Chiral 4-state clock chain, with J₁, J₂, J₃ and D₃

An infinite chain has angles φ that are multiples of 90°. The energy is the sum over i of w = J₁·cos(φᵢ − φᵢ₋₁) + J₂·cos(φᵢ − φᵢ₋₂) + J₃·cos(φᵢ − φᵢ₋₃) + D₃·cos(φᵢ − φᵢ₋₃ − 90°). Bound the least energy per site, E₀, over all sequences, for (J₁, J₂, J₃, D₃) = (4, 3, −5, −2), (3, 2, 2, −1) and (−4, −6, 1, 4).

Only the turns φᵢ − φᵢ₋₁ matter. Write each as a digit, in units of 90°. A sequence is a walk v → v′ on 16 states, the last two symbols, and w(x) is the cost of appending x. For any function u, u(v′) − u(v) telescopes, so E₀ ≥ min [w + u(v′) − u(v)] over all steps. Any cycle's mean cost is an upper bound, and the best u reaches the minimum mean cycle.

For (4, 3, −5, −2), no step is cheaper than appending 2 to 20, so E₀ ≥ −4 − 3 − 5 = −12. Howard's policy iteration chooses one step p from each state, at first the cheapest. It keeps the best cycle, reroutes the states that miss it, and solves u(v) = w − (cycle mean) + u(v′) along p. The next round takes the steps of least w + u(v′). The table gives each round's p, after rerouting, and its u.

v | w(0) | w(1) | w(2) | w(3) | p₁ | u₁ | p₂ | u₂
00 | 2 | −2 | −2 | 2 | 1 | 41/3 | 2 | 16/3
01 | 2 | 2 | −2 | −2 | 2 | 25/3 | 2 | 25/3
02 | 6 | 2 | −6 | −2 | 2 | 0 | 2 | 0
03 | 6 | −2 | −6 | 2 | 2 | 3 | 2 | 3
10 | 5 | 5 | −5 | −5 | 2 | 7/3 | 2 | 7/3
11 | 9 | −1 | −9 | 1 | 2 | 4/3 | 2 | 4/3
12 | 3 | −5 | −3 | 5 | 2 | 3 | 2 | 3
13 | −1 | 1 | 1 | −1 | 0 | 14/3 | 0 | 14/3
20 | 12 | 2 | −12 | −2 | 2 | −14/3 | 2 | −14/3
21 | 6 | −8 | −6 | 8 | 1 | 2/3 | 1 | 2/3
22 | −4 | −2 | 4 | 2 | 0 | −4/3 | 0 | −4/3
23 | 2 | 8 | −2 | −8 | 3 | −2/3 | 3 | −2/3
30 | 9 | −5 | −9 | 5 | 2 | −5/3 | 2 | −5/3
31 | −1 | −5 | 1 | 5 | 1 | 11/3 | 1 | 11/3
32 | −1 | 5 | 1 | −5 | 0 | 5/3 | 0 | 5/3
33 | 9 | 5 | −9 | −5 | 2 | 0 | 2 | 0

Gaps are relative to the full range of the energy per site, from the minimum to the maximum mean cycle, 13.
Round 1: repeating (202) gives E₀ ≤ −22/3. The worst step, 00 → 02, gives E₀ ≥ −2 − 41/3 = −47/3, a gap of 64%.
Round 2: repeating (202) gives E₀ ≤ −22/3. Take u = u₂. Then no excess Δ = w + u(v′) − u(v) + 22/3 is negative:

v | u | Δ(0) | Δ(1) | Δ(2) | Δ(3)
00 | 16/3 | 28/3 | 25/3 | 0 | 7
01 | 25/3 | 10/3 | 7/3 | 0 | 5/3
02 | 0 | 26/3 | 10 | 0 | 14/3
03 | 3 | 26/3 | 6 | 0 | 19/3
10 | 7/3 | 46/3 | 55/3 | 0 | 3
11 | 4/3 | 52/3 | 19/3 | 0 | 35/3
12 | 3 | 8/3 | 0 | 0 | 26/3
13 | 14/3 | 0 | 22/3 | 16/3 | 5/3
20 | −14/3 | 88/3 | 67/3 | 0 | 13
21 | 2/3 | 15 | 0 | 11/3 | 58/3
22 | −4/3 | 0 | 22/3 | 34/3 | 10
23 | −2/3 | 25/3 | 59/3 | 23/3 | 0
30 | −5/3 | 70/3 | 37/3 | 0 | 17
31 | 11/3 | 5 | 0 | 23/3 | 40/3
32 | 5/3 | 0 | 34/3 | 16/3 | 0
33 | 0 | 44/3 | 16 | 0 | 7/3

Δ vanishes along 22 → 20 → 02 → 22, which repeats (022), so E₀ = (3J₃ − J₁ − J₂)/3 = −22/3. The only other such cycles, (112) and (233), share no state with it or each other, so there is no residual entropy. Now vary J₂ alone. As E₀ is concave, certificates at the crossings and limits (not shown) prove the whole table.

a ground state | E₀ | range
(0) | J₂ − 1 | J₂ ≤ −11/2
(122) | (J₂ − 14)/3 | −11/2 ≤ J₂ ≤ −5/2
(022) | (−19 − J₂)/3 | −5/2 ≤ J₂ ≤ 13/2
(3) | −2 − J₂ | J₂ ≥ 13/2

For (3, 2, 2, −1), no step is cheaper than appending 2 to 00, so E₀ ≥ −3 − 2 − 2 = −7.

v | w(0) | w(1) | w(2) | w(3) | p₁ | u₁
00 | 7 | −1 | −7 | 1 | 2 | 0
01 | 2 | −4 | −2 | 4 | 2 | 2
02 | −1 | 1 | 1 | −1 | 0 | 4
03 | 4 | 4 | −4 | −4 | 2 | 0
10 | 4 | −2 | −4 | 2 | 2 | 3
11 | 1 | −1 | −1 | 1 | 2 | 3
12 | 2 | 2 | −2 | −2 | 2 | 1
13 | 5 | 1 | −5 | −1 | 2 | −1
20 | 3 | 1 | −3 | −1 | 3 | 2
21 | 4 | 0 | −4 | 0 | 2 | 0
22 | 3 | −1 | −3 | 1 | 2 | 0
23 | 2 | 0 | −2 | 0 | 2 | 2
30 | 6 | 2 | −6 | −2 | 3 | 1
31 | 5 | −3 | −5 | 3 | 2 | −1
32 | 0 | −2 | 0 | 2 | 1 | 1
33 | 1 | 3 | −1 | −3 | 2 | 3

Round 1: repeating (2) gives E₀ ≤ −3. Take u = u₁. Then no excess Δ = w + u(v′) − u(v) + 3 is negative:

v | u | Δ(0) | Δ(1) | Δ(2) | Δ(3)
00 | 0 | 10 | 4 | 0 | 4
01 | 2 | 6 | 0 | 0 | 4
02 | 4 | 0 | 0 | 0 | 0
03 | 0 | 8 | 6 | 0 | 2
10 | 3 | 4 | 0 | 0 | 2
11 | 3 | 4 | 2 | 0 | 0
12 | 1 | 6 | 4 | 0 | 2
13 | −1 | 10 | 4 | 0 | 6
20 | 2 | 4 | 4 | 2 | 0
21 | 0 | 10 | 6 | 0 | 2
22 | 0 | 8 | 2 | 0 | 6
23 | 2 | 4 | 0 | 0 | 4
30 | 1 | 8 | 6 | 0 | 0
31 | −1 | 12 | 4 | 0 | 6
32 | 1 | 4 | 0 | 2 | 6
33 | 3 | 2 | 2 | 0 | 0

Δ vanishes along 22 → 22, which repeats (2), so E₀ = J₂ − J₁ − J₃ = −3. The only other such cycle, (3), shares no state with it, so there is no residual entropy. Now vary D₃ alone.

a ground state | E₀ | range
(3) | D₃ − 2 | D₃ ≤ −1
(2) | −3 | −1 ≤ D₃ ≤ 1
(1) | −2 − D₃ | D₃ ≥ 1

For (−4, −6, 1, 4), no step is cheaper than appending 0 to 30, so E₀ ≥ −4 − 6 − 4 = −14.

v | w(0) | w(1) | w(2) | w(3) | p₁ | u₁ | p₂ | u₂
00 | −9 | 4 | 9 | −4 | 0 | 0 | 0 | 0
01 | 0 | 5 | 0 | −5 | 3 | 5 | 3 | 5
02 | 1 | −4 | −1 | 4 | 1 | 9 | 0 | 8
03 | −8 | −5 | 8 | 5 | 0 | −4 | 0 | −4
10 | −6 | −1 | 6 | 1 | 0 | 3 | 0 | 3
11 | −5 | 2 | 5 | −2 | 0 | 7 | 0 | 7
12 | −2 | 1 | 2 | −1 | 0 | 5 | 0 | 5
13 | −3 | −2 | 3 | 2 | 0 | 1 | 0 | 1
20 | −11 | −4 | 11 | 4 | 0 | −2 | 0 | −2
21 | −8 | 7 | 8 | −7 | 0 | 4 | 3 | 3
22 | 3 | 4 | −3 | −4 | 3 | 7 | 3 | 7
23 | 0 | −7 | 0 | 7 | 1 | 2 | 1 | 2
30 | −14 | 1 | 14 | −1 | 0 | −5 | 0 | −5
31 | −3 | 10 | 3 | −10 | 3 | 0 | 3 | 0
32 | 6 | −1 | −6 | 1 | 2 | 10 | 2 | 10
33 | −5 | −10 | 5 | 10 | 1 | −1 | 1 | −1

Gaps are relative to the full range, 19.
Round 1: repeating (0) gives E₀ ≤ −9. A worst step, 02 → 20, gives E₀ ≥ 1 − 2 − 9 = −10, a gap of 5.3%.
Round 2: repeating (0) gives E₀ ≤ −9. Take u = u₂. Then no excess Δ = w + u(v′) − u(v) + 9 is negative:

v | u | Δ(0) | Δ(1) | Δ(2) | Δ(3)
00 | 0 | 0 | 18 | 26 | 1
01 | 5 | 7 | 16 | 9 | 0
02 | 8 | 0 | 0 | 7 | 7
03 | −4 | 0 | 8 | 31 | 17
10 | 3 | 0 | 10 | 20 | 3
11 | 7 | 0 | 11 | 12 | 1
12 | 5 | 0 | 8 | 13 | 5
13 | 1 | 0 | 6 | 21 | 9
20 | −2 | 0 | 12 | 30 | 11
21 | 3 | 1 | 20 | 19 | 0
22 | 7 | 3 | 9 | 6 | 0
23 | 2 | 2 | 0 | 17 | 13
30 | −5 | 0 | 20 | 36 | 9
31 | 0 | 9 | 26 | 17 | 0
32 | 10 | 3 | 1 | 0 | 2
33 | −1 | 0 | 0 | 25 | 19

Δ vanishes along 00 → 00, which repeats (0), so E₀ = J₁ + J₂ + J₃ = −9. No other cycle ties. A cheapest fault, …(0) 300 (0)…, pays 1 on 00 → 03. Now vary J₂ alone.

a ground state | E₀ | range
(0) | J₂ − 3 | J₂ ≤ −11/2
(003) | (J₂ − 20)/3 | −11/2 ≤ J₂ ≤ 2
(1) | −4 − J₂ | J₂ ≥ 2